Replacing the long-range repulsion in a 12-dot piece of the square lattice by a short-range lower bound

The dots, with one orbital each, lie on a square grid:

     1   2
 3   4   5
 6       7   8
 9  10  11  12

The 14 nearest-neighbour bonds are 1–2, 3–4–5, 7–8, 9–10–11–12, 1–4, 2–5, 3–6, 5–7, 6–9, 7–11 and 8–12. The Hamiltonian is H = −t Σ hᵢⱼ + U Σ nᵢ↑nᵢ↓ + Σ Vᵢⱼnᵢnⱼ, where hᵢⱼ = Σσ (c†ᵢσ cⱼσ + h.c.) hops along a bond. Here t = 1 and U = 12, so energies are in units of t. The last sum has each pair of dots once. At r spacings apart, Vᵢⱼ is 6/r rounded to 0.01.

E₀ is the lowest energy of this finite extended Hubbard model with three electrons. How much of the repulsion can a short-range model keep, while staying below it as an operator?

Bounds are rounded outwards (lower ones down, upper ones up), and the uniform repulsion W is rounded down. Errors come from the printed numbers.

Up to one-body terms the repulsion is ½Σᵢⱼ Vᵢⱼnᵢnⱼ, with Vᵢᵢ = U. Some of its rows are:
dot 1: 12.00, 6.00, 4.24, 6.00, 4.24, 2.68, 2.68, 2.12, 1.90, 2.00, 1.90, 1.66
dot 2: 6.00, 12.00, 2.68, 4.24, 6.00, 2.12, 3.00, 2.68, 1.66, 1.90, 2.00, 1.90
dot 3: 4.24, 2.68, 12.00, 6.00, 3.00, 6.00, 2.68, 1.90, 3.00, 2.68, 2.12, 1.66
dot 4: 6.00, 4.24, 6.00, 12.00, 6.00, 4.24, 4.24, 2.68, 2.68, 3.00, 2.68, 2.12
dot 5: 4.24, 6.00, 3.00, 6.00, 12.00, 2.68, 6.00, 4.24, 2.12, 2.68, 3.00, 2.68
dot 6: 2.68, 2.12, 6.00, 4.24, 2.68, 12.00, 3.00, 2.00, 6.00, 4.24, 2.68, 1.90

Put xᵢ = nᵢ − ρᵢ, with ρ = (0.37, 0.4, 0.08, 0.11, 0.11, 0.29, 0.08, 0.25, 0.53, 0.11, 0.18, 0.49) rounded from the density of H's numerical ground state, so that Σxᵢ = 0; all eigenvalues below are on such neutral vectors. If V − W is positive semidefinite on them, dropping ½x·(V − W)x can only lower the energy. This is Onsager's argument, and it leaves the repulsion W and a one-body potential. The simpler model's ground state, tried in the full H, also gives an upper bound. A uniform on-site W can be as large as V's least eigenvalue, 3.766, whose charge pattern is (0.17, −0.28, 0.07, −0.22, 0.44, −0.01, −0.48, 0.23, 0.10, −0.20, 0.47, −0.29). With W = 3.76, the dropped term's mean in H's numerical ground state is spread over V's eigenvectors as follows.

eigenvalue v | ⟨x²⟩ along it | ½(v − 3.76)⟨x²⟩
3.766 | 0.1895 | 0.001
4.028 | 0.2207 | 0.030
4.507 | 0.2591 | 0.097
5.337 | 0.1807 | 0.142
5.915 | 0.2358 | 0.254
6.323 | 0.3339 | 0.428
8.457 | 0.1791 | 0.421
9.095 | 0.1618 | 0.432
10.306 | 0.1344 | 0.440
17.162 | 0.0288 | 0.193
19.190 | 0.0276 | 0.213

A small semidefinite program then chooses, for each of three ranges, a W that is positive semidefinite on neutral vectors and makes that mean nearly least, and V − W ⪰ 0 is checked exactly after rounding. The longest-ranged W is not shown. The table has each entry where some W isn't 0.

dot or pair | V | W on-site | W up to one bond
1 | 12.00 | 4.41 | 7.37
2 | 12.00 | 5.31 | 8.36
3 | 12.00 | 4.83 | 5.69
4 | 12.00 | 3.72 | 4.21
5 | 12.00 | 2.19 | 5.67
6 | 12.00 | 3.99 | 7.22
7 | 12.00 | 2.81 | 5.44
8 | 12.00 | 4.99 | 6.95
9 | 12.00 | 5.33 | 8.09
10 | 12.00 | 2.86 | 5.91
11 | 12.00 | 2.83 | 6.54
12 | 12.00 | 4.72 | 8.82
1–2 | 6.00 | 0 | 2.30
1–4 | 6.00 | 0 | 0.55
2–5 | 6.00 | 0 | 1.57
3–4 | 6.00 | 0 | 0.02
3–6 | 6.00 | 0 | 1.58
4–5 | 6.00 | 0 | 0.84
5–7 | 6.00 | 0 | 1.41
6–9 | 6.00 | 0 | 2.03
7–8 | 6.00 | 0 | 0.86
7–11 | 6.00 | 0 | 0.59
8–12 | 6.00 | 0 | 2.34
9–10 | 6.00 | 0 | 1.51
10–11 | 6.00 | 0 | 1.39
11–12 | 6.00 | 0 | 2.03

Each interacting model's energy is certified by Cholesky factorization in every spin sector, in about 0.1 s. The best determinant found gives 1.4985, which is 0.0567 above the last row's upper bound. Errors are measured from that bound, as shares of this correlation energy.

W | largest eigenvalue of V − W | dropped term's mean in H's state | Σ⟨nᵢ↑nᵢ↓⟩ in the simpler model | E₀ ≥ | E₀ ≤ | lower bound's error
none (Hartree) | 19.19 | 6.318 | 0.43 | −8.4952 | 8.1281 | 17526%
uniform on-site | 15.43 | 2.651 | 0.04 | −2.3550 | 3.2549 | 6696%
on-site | 15.18 | 2.121 | 0.07 | −1.9569 | 3.7881 | 5994%
up to one bond | 10.32 | 0.668 | 0.01 | 0.5380 | 1.9266 | 1594%
up to two bonds | 4.90 | 0.279 | 0.001 | 1.1485 | 1.4581 | 517%
all of V | 0.00 | 0.000 | 0.0009 | 1.4417 | 1.4418 | –

A lower bound loses the dropped mean plus whatever the simpler model gains by relaxing: in the row “on-site”, 2.121 + 1.2777 = 3.3987. Cutting V off in the fluctuations x, while keeping the one-body potential, isn't safe. Taking U alone or U and the bonds' Vᵢⱼ as W leaves least eigenvalues of −8.23 and −7.31 in V − W, and gives energies of about 6.263 and 2.213, both above E₀.